A ground-state mean from energy bounds: the transverse-field Ising model on a triangle

Each site has a spin ½ with Pauli matrices X, Y, Z, and a string is a product of these. Enclose ⟨O⟩ in any ground state, for
  (a) H = −4Z₁Z₂ − Z₁Z₃ − Z₂Z₃ − 2X₁ − 2X₂ − 3X₃
    O = Z₁Z₃
  (b) H = −2Z₁Z₂ − 2Z₁Z₃ − 2Z₂Z₃ − X₁ − X₂ − X₃
    O = Z₁Z₂ + Z₁Z₃ + Z₂Z₃
  (c) H = −4Z₁Z₂ − 4Z₁Z₃ − 4Z₂Z₃ − X₁ − X₂ − 3X₃
    O = X₁ + X₂ + X₃

Bounds are rounded outwards (lower ones down, upper ones up). Percentages come from the rounded numbers as printed.

(a) For an upper bound, take the state (unnormalized, with Z = 1 on ↑):
  3|↑↑↑⟩ + 2|↑↑↓⟩ + |↑↓↑⟩ + |↑↓↓⟩ + |↓↑↑⟩ + |↓↑↓⟩ + 2|↓↓↑⟩ + 3|↓↓↓⟩ on sites 1, 2 and 3, with ⟨X₁⟩ = ⟨X₂⟩ = 2/3, ⟨X₃⟩ = 14/15, ⟨Z₁Z₂⟩ = 11/15, ⟨Z₁Z₃⟩ = ⟨Z₂Z₃⟩ = 1/3
This gives ⟨H⟩ = −4·(11/15) − 1/3 − 1/3 − 2·(2/3) − 2·(2/3) − 3·(14/15) = −136/15 ≤ −9.0666.

If K = H + λO has ⟨K⟩ ≥ L in every state, then in a ground state λ⟨O⟩ is at least L minus the trial energy.

For λ = 1, K = −4Z₁Z₂ − Z₂Z₃ − 2X₁ − 2X₂ − 3X₃. On any set of mutually anticommuting strings P, Σ⟨P⟩² ≤ 1, because the operator Σ⟨P⟩P has the mean Σ⟨P⟩² and squares to that same number. These inequalities can be added with weights. The weighted sets
  1 × {Z₁Z₂, X₁}
  1 × {Z₁Z₂, X₂}
  1 × {Z₂Z₃, X₃}
add up to 2⟨Z₁Z₂⟩² + ⟨Z₂Z₃⟩² + ⟨X₁⟩² + ⟨X₂⟩² + ⟨X₃⟩² ≤ 3. By Cauchy–Schwarz, with each squared coupling divided by its coefficient in that sum,
  ⟨K⟩² ≤ 3·(16/2 + 1 + 4 + 4 + 9) = 78,
so ⟨O⟩ ≥ (−√78 + 9.0666) ≥ 0.234.

For λ = −3, K = −4Z₁Z₂ − 4Z₁Z₃ − Z₂Z₃ − 2X₁ − 2X₂ − 3X₃. The weighted sets
  5 × {Z₁Z₂, X₁}
  3 × {Z₁Z₂, X₂}
  8 × {Z₁Z₃, X₃}
  2 × {Z₂Z₃, X₂}
add up to 8⟨Z₁Z₂⟩² + 8⟨Z₁Z₃⟩² + 2⟨Z₂Z₃⟩² + 5⟨X₁⟩² + 5⟨X₂⟩² + 8⟨X₃⟩² ≤ 18. By Cauchy–Schwarz,
  ⟨K⟩² ≤ 18·(16/8 + 16/8 + 1/2 + 4/5 + 4/5 + 9/8) = 2601/20,
so ⟨O⟩ ≤ (√(2601/20) − 9.0666)/3 ≤ 0.780.

Hence 0.234 ≤ ⟨O⟩ ≤ 0.780, which is 27% of [−1, 1]. Numerically (uncertified) ⟨O⟩ ≈ 0.406.

(b) For an upper bound, take the state:
  7|↑↑↑⟩ + |↑↑↓⟩ + |↑↓↑⟩ + |↑↓↓⟩ + |↓↑↑⟩ + |↓↑↓⟩ + |↓↓↑⟩ + 6|↓↓↓⟩ on sites 1, 2 and 3, with ⟨X₁⟩ = ⟨X₂⟩ = ⟨X₃⟩ = 30/91, ⟨Z₁Z₂⟩ = ⟨Z₁Z₃⟩ = ⟨Z₂Z₃⟩ = 83/91
This gives ⟨H⟩ = −2·(83/91) − 2·(83/91) − 2·(83/91) − 30/91 − 30/91 − 30/91 = −84/13 ≤ −6.4615.

For λ = 1, K = −Z₁Z₂ − Z₁Z₃ − Z₂Z₃ − X₁ − X₂ − X₃. The weighted sets
  1 × {Z₁Z₂, X₁}
  1 × {Z₁Z₃, X₃}
  1 × {Z₂Z₃, X₂}
add up to ⟨Z₁Z₂⟩² + ⟨Z₁Z₃⟩² + ⟨Z₂Z₃⟩² + ⟨X₁⟩² + ⟨X₂⟩² + ⟨X₃⟩² ≤ 3. By Cauchy–Schwarz,
  ⟨K⟩² ≤ 3·(1 + 1 + 1 + 1 + 1 + 1) = 18,
so ⟨O⟩ ≥ (−√18 + 84/13) ≥ 2.218.

For λ = −3, K = −5Z₁Z₂ − 5Z₁Z₃ − 5Z₂Z₃ − X₁ − X₂ − X₃. The weighted sets
  1 × {Z₁Z₂, X₁}
  1 × {Z₁Z₃, X₃}
  1 × {Z₂Z₃, X₂}
add up to ⟨Z₁Z₂⟩² + ⟨Z₁Z₃⟩² + ⟨Z₂Z₃⟩² + ⟨X₁⟩² + ⟨X₂⟩² + ⟨X₃⟩² ≤ 3. By Cauchy–Schwarz,
  ⟨K⟩² ≤ 3·(25 + 25 + 25 + 1 + 1 + 1) = 234,
so ⟨O⟩ ≤ (√234 − 84/13)/3 ≤ 2.946.

Hence 2.218 ≤ ⟨O⟩ ≤ 2.946, which is 12% of [−3, 3]. Numerically ⟨O⟩ ≈ 2.732.

(c) For an upper bound, take these blocks side by side:
  |↓↑⟩ + 5|↓↓⟩ on sites 1 and 3, with ⟨X₁⟩ = 0, ⟨Z₁⟩ = −1, ⟨X₃⟩ = 5/13, ⟨Z₃⟩ = −12/13, ⟨Z₁Z₃⟩ = 12/13
  |↓⟩ on site 2, with ⟨X₂⟩ = 0, ⟨Z₂⟩ = −1
A term's mean is the product of its parts' means in the blocks. This gives ⟨H⟩ = −4·(−1)·(−1) − 4·(12/13) − 4·(−1)·(−12/13) − 3·(5/13) = −163/13 ≤ −12.5384.

For λ = 1, K = −4Z₁Z₂ − 4Z₁Z₃ − 4Z₂Z₃ − 2X₃. The weighted sets
  1 × {Z₁Z₂}
  1 × {Z₁Z₃, X₃}
  1 × {Z₂Z₃, X₃}
add up to ⟨Z₁Z₂⟩² + ⟨Z₁Z₃⟩² + ⟨Z₂Z₃⟩² + 2⟨X₃⟩² ≤ 3. By Cauchy–Schwarz,
  ⟨K⟩² ≤ 3·(16 + 16 + 16 + 4/2) = 150,
so ⟨O⟩ ≥ (−√150 + 12.5384) ≥ 0.290.

For λ = −3/2, K = −4Z₁Z₂ − 4Z₁Z₃ − 4Z₂Z₃ − (5/2)X₁ − (5/2)X₂ − (9/2)X₃. The weighted sets
  4 × {Z₁Z₂, X₁}
  1 × {Z₁Z₂, X₂}
  5 × {Z₁Z₃, X₃}
  3 × {Z₂Z₃, X₂}
  2 × {Z₂Z₃, X₃}
add up to 5⟨Z₁Z₂⟩² + 5⟨Z₁Z₃⟩² + 5⟨Z₂Z₃⟩² + 4⟨X₁⟩² + 4⟨X₂⟩² + 7⟨X₃⟩² ≤ 15. By Cauchy–Schwarz,
  ⟨K⟩² ≤ 15·(16/5 + 16/5 + 16/5 + (25/4)/4 + (25/4)/4 + (81/4)/7) = 13119/56,
so ⟨O⟩ ≤ (√(13119/56) − 12.5384)/(3/2) ≤ 1.845.

Hence 0.290 ≤ ⟨O⟩ ≤ 1.845, which is 26% of [−3, 3]. Numerically ⟨O⟩ ≈ 0.767.